Envelope bounds from Coulomb and oscillator tangents

(a) A particle in two dimensions has H = −∇² + V with V = −1/√r − 1/r (ħ²/2m = 1). E(n, ℓ) is the level with n radial nodes and angular momentum ℓ. Enclose E(0, 4), E(0, 8) and E(1, 2).
(b) As in (a), with V = −4/√r − 1/r.
(c) As in (a), with V = −8/√r − 1/r.

Bounds are rounded outwards (lower ones down, upper ones up). Percentage gaps come from the rounded numbers as printed.

(a) Here V′ = 1/(2r^(3/2)) + 1/r², and
  (r²V′)′ = 1/(4√r) ≥ 0
  (V′/r)′ = −5/(4r^(7/2)) − 3/r⁴ ≤ 0
So V is convex in −1/r and concave in r². It lies above each tangent A − Z/r, with levels A − Z²/(2n + 2ℓ + 1)², and below each tangent B + ω²r², with levels B + ω(4n + 2ℓ + 2).

E(0, 4). The best Coulomb contact solves r³V′ = 81/2, near r = 14.1. At r = 121/9, Z = r²V′ = 17/6 and A = V + rV′ = −3/22, so E ≥ −3/22 − (17/54)² = −7553/32076 > −0.2355. For the oscillator r³V′ = 50 near 16.5. At r = 16, ω² = V′/(2r) = 3/8192 and B = V − rV′/2 = −13/32, so E ≤ −13/32 + 10√(3/8192) = 5√6/64 − 13/32 < −0.2148.

E(0, 8). The best Coulomb contact solves r³V′ = 289/2, near r = 36.1. At r = 36, Z = r²V′ = 4 and A = V + rV′ = −1/12, so E ≥ −1/12 − (4/17)² = −481/3468 > −0.1387. For the oscillator r³V′ = 162 near 39.2. At r = 169/4, ω² = V′/(2r) = 136/4826809 and B = V − rV′/2 = −77/338, so E ≤ −77/338 + 18√(136/4826809) < −0.1322.

E(1, 2). The best Coulomb contact solves r³V′ = 49/2, near r = 9.61. At r = 9, Z = r²V′ = 5/2 and A = V + rV′ = −1/6, so E ≥ −1/6 − (5/14)² = −173/588 > −0.2943. For the oscillator r³V′ = 50 near 16.5. At r = 16, ω² = V′/(2r) = 3/8192 and B = V − rV′/2 = −13/32, so E ≤ −13/32 + 10√(3/8192) = 5√6/64 − 13/32 < −0.2148.

The bounds, and their gap as a share of the state's kinetic energy, are
level | lower | upper | numerical (uncertified) | kinetic energy (uncertified) | gap
E(0, 4) | −0.2355 | −0.2148 | −0.23195 | 0.101 | 20%
E(0, 8) | −0.1387 | −0.1322 | −0.13757 | 0.0551 | 12%
E(1, 2) | −0.2943 | −0.2148 | −0.27779 | 0.126 | 63%

(b) Here V′ = 2/r^(3/2) + 1/r², and
  (r²V′)′ = 1/√r ≥ 0
  (V′/r)′ = −5/r^(7/2) − 3/r⁴ ≤ 0
So V is convex in −1/r and concave in r².

E(0, 4). The best Coulomb contact solves r³V′ = 81/2, near r = 6.60. At r = 25/4, Z = r²V′ = 6 and A = V + rV′ = −4/5, so E ≥ −4/5 − (2/3)² = −56/45 > −1.245. For the oscillator r³V′ = 50 near 7.65. At r = 64/9, ω² = V′/(2r) = 4617/524288 and B = V − rV′/2 = −267/128, so E ≤ −267/128 + 10√(4617/524288) < −1.147.

E(0, 8). The best Coulomb contact solves r³V′ = 289/2, near r = 16.0. At r = 16, Z = r²V′ = 9 and A = V + rV′ = −1/2, so E ≥ −1/2 − (9/17)² = −451/578 > −0.781. For the oscillator r³V′ = 162 near 17.4. At r = 169/9, ω² = V′/(2r) = 7047/9653618 and B = V − rV′/2 = −417/338, so E ≤ −417/338 + 18√(7047/9653618) < −0.747.

E(1, 2). The best Coulomb contact solves r³V′ = 49/2, near r = 4.62. At r = 81/16, Z = r²V′ = 11/2 and A = V + rV′ = −8/9, so E ≥ −8/9 − (11/14)² = −2657/1764 > −1.507. For the oscillator r³V′ = 50 near 7.65. At r = 9, ω² = V′/(2r) = 7/1458 and B = V − rV′/2 = −11/6, so E ≤ −11/6 + 10√(7/1458) = 5√14/27 − 11/6 < −1.140.

The bounds, and their gap as a share of the state's kinetic energy, are
level | lower | upper | numerical (uncertified) | kinetic energy (uncertified) | gap
E(0, 4) | −1.245 | −1.147 | −1.2240 | 0.458 | 21%
E(0, 8) | −0.781 | −0.747 | −0.7736 | 0.279 | 12%
E(1, 2) | −1.507 | −1.140 | −1.4113 | 0.540 | 68%

(c) Here V′ = 4/r^(3/2) + 1/r², and
  (r²V′)′ = 2/√r ≥ 0
  (V′/r)′ = −10/r^(7/2) − 3/r⁴ ≤ 0
So V is convex in −1/r and concave in r².

E(0, 4). The best Coulomb contact solves r³V′ = 81/2, near r = 4.34. At r = 289/64, Z = r²V′ = 19/2 and A = V + rV′ = −32/17, so E ≥ −32/17 − (19/18)² = −16505/5508 > −2.997. For the oscillator r³V′ = 50 near 5.02. At r = 49/9, ω² = V′/(2r) = 7533/235298 and B = V − rV′/2 = −447/98, so E ≤ −447/98 + 10√(7533/235298) < −2.771.

E(0, 8). The best Coulomb contact solves r³V′ = 289/2, near r = 10.4. At r = 169/16, Z = r²V′ = 14 and A = V + rV′ = −16/13, so E ≥ −16/13 − (14/17)² = −7172/3757 > −1.909. For the oscillator r³V′ = 162 near 11.2. At r = 100/9, ω² = V′/(2r) = 10449/2000000 and B = V − rV′/2 = −627/200, so E ≤ −627/200 + 18√(10449/2000000) < −1.833.

E(1, 2). The best Coulomb contact solves r³V′ = 49/2, near r = 3.06. At r = 49/16, Z = r²V′ = 8 and A = V + rV′ = −16/7, so E ≥ −16/7 − (8/7)² = −176/49 > −3.592. For the oscillator r³V′ = 50 near 5.02. At r = 49/9, ω² = V′/(2r) = 7533/235298 and B = V − rV′/2 = −447/98, so E ≤ −447/98 + 10√(7533/235298) < −2.771.

The bounds, and their gap as a share of the state's kinetic energy, are
level | lower | upper | numerical (uncertified) | kinetic energy (uncertified) | gap
E(0, 4) | −2.997 | −2.771 | −2.9472 | 1.06 | 21%
E(0, 8) | −1.909 | −1.833 | −1.8924 | 0.663 | 11%
E(1, 2) | −3.592 | −2.771 | −3.3662 | 1.23 | 67%